The spin of six strongly repelling electrons on a seven-site cluster with 11 bonds

The seven sites have one orbital each, and the 11 bonds are 1–2–…–7, 1–7, 2–4, 2–7, 3–7 and 4–7. The Hamiltonian is H = −t Σ hᵢⱼ + U Σ nᵢ↑nᵢ↓, where hᵢⱼ = Σσ (c†ᵢσ cⱼσ + h.c.) hops along a bond. Here t = −1, so energies are in units of |t|.

This finite Hubbard model holds six electrons, and E(S) is its lowest energy with total spin S. Which spin does the ground state have at large U, and from which U on can that be proved?

Each U that suffices for the proof is rounded up, as are bounds marked ≤, and any U up to which a trial state wins is rounded down. Ratios and percentages come from the printed numbers.

The one-electron levels are −2.17441, −1.37444, −1.23337, −0.29993, 0.46718, 1.10240 and 3.51257. The fully polarized state fills the lowest six, for an energy of −3.5126 at any U. There is one hole, and the product of the matrix elements −t is positive around every loop, so Nagaoka's theorem puts that state among the lowest at U = ∞. Let T be the hopping, P project on states with no doubly occupied site, and Q = 1 − P. At U = ∞ only PTP is left.

S | multiplets in P | in Q | lowest of T | lowest of PTP
0 | 35 | 455 | −9.5644 | −3.29757
1 | 63 | 525 | −8.6310 | −3.46321
2 | 35 | 105 | −6.7894 | −3.48433
3 | 7 | 0 | −3.5126 | −3.51257

The septet wins at U = ∞, and since that state feels no repulsion, its energy E* ≈ −3.51257 is an upper bound at every U. For another spin, let γ be the height of PTP above E*, and κ the depth of T below E*, so that Q(H − E*)Q ≥ U − κ. With B = QTP, the Schur complement shows that this spin lies above E* once U > κ + ‖B(PTP − E*)⁻¹B†‖, and more crudely once U > κ + ‖B‖²/γ. For S = 1 the crude value is about 5.1184 + 21.34/0.04936. Keeping all of QHQ gives the exact U at which the spin passes E*. Each value is rounded up and verified (0.6 s in all), and covers every larger U.

S | κ | γ | ‖B‖² | U that suffices: crude | with the resolvent | with all of QHQ
0 | 6.0518 | 0.21500 | 23.59 | 116 | 52.6 | 45.5
1 | 5.1184 | 0.04936 | 21.34 | 438 | 115 | 108
2 | 3.2768 | 0.02824 | 15.50 | 553 | 109 | 104

So the ground state is a septet for every U ≥ 108. The crude test asks for 5.1 times that, and the resolvent for 1.06 times. The limit is set by S = 1, although S = 2 comes closer at U = ∞. Trial states show where full polarization fails. Moving the top electron to the lowest orbital with its spin reversed gains 3.2768, and costs U times the double occupancy Σ⟨nᵢ↑⟩⟨nᵢ↓⟩ = 0.8316×0.1033 + 0.6889×0.0269 + 0.8091×0.0120 + 0.7754×0.2121 + 0.5279×0.1698 + 0.6310×0.1897 + 0.7362×0.2861 ≈ 0.699. A Gutzwiller factor g on the doubly occupied amplitudes trades one for the other.

g | ⟨T⟩ − E* ≤ | double occupancy ≤ | beats E* for U <
1 | −3.2768 | 0.69864 | 4.69
0.7 | −3.1008 | 0.53182 | 5.83
0.5 | −2.6159 | 0.36691 | 7.12
0.3 | −1.5839 | 0.17263 | 9.17
0.2 | −0.8311 | 0.08486 | 9.79
0.1 | 0.0289 | 0.02266 | never

The best state with one reversed spin beats E* up to U = 103, and one with S = 1 up to 107. The threshold for full polarization therefore lies between 107 and 108. The table's best Gutzwiller state gets to 9% of the latter. Uncertified values of E(S) − E*, for the spins that depend on U, are:

U | S = 0 | S = 1 | S = 2
5 | −1.996 | −1.622 | −1.109
10 | −0.890 | −0.763 | −0.545
20 | −0.298 | −0.287 | −0.239
50 | 0.020 | −0.061 | −0.057
100 | 0.119 | −0.004 | −0.001
200 | 0.167 | 0.023 | 0.014
500 | 0.196 | 0.039 | 0.022

Other electron numbers N < 7 go the same way.

N | E* | other S | κ | γ | ‖B‖² | U with the resolvent | with all of QHQ
2 | −3.7118 (S = 0) | 1 | −0.1630 | 0.1630 | 0.00 | 0 | 0
3 | −4.7822 (S = 3/2) | 1/2 | 0.9411 | 0.1125 | 16.08 | 30.1 | 25.6
4 | −5.1499 (S = 1) | 0 | 1.9478 | 0.2533 | 20.65 | 28.1 | 23.3
4 | the same | 2 | −0.0678 | 0.0678 | 0.00 | 0 | 0
5 | −4.8204 (S = 3/2) | 1/2 | 3.5107 | 0.1641 | 21.25 | 54.7 | 49.4
5 | the same | 5/2 | −0.2054 | 0.2054 | 0.00 | 0 | 0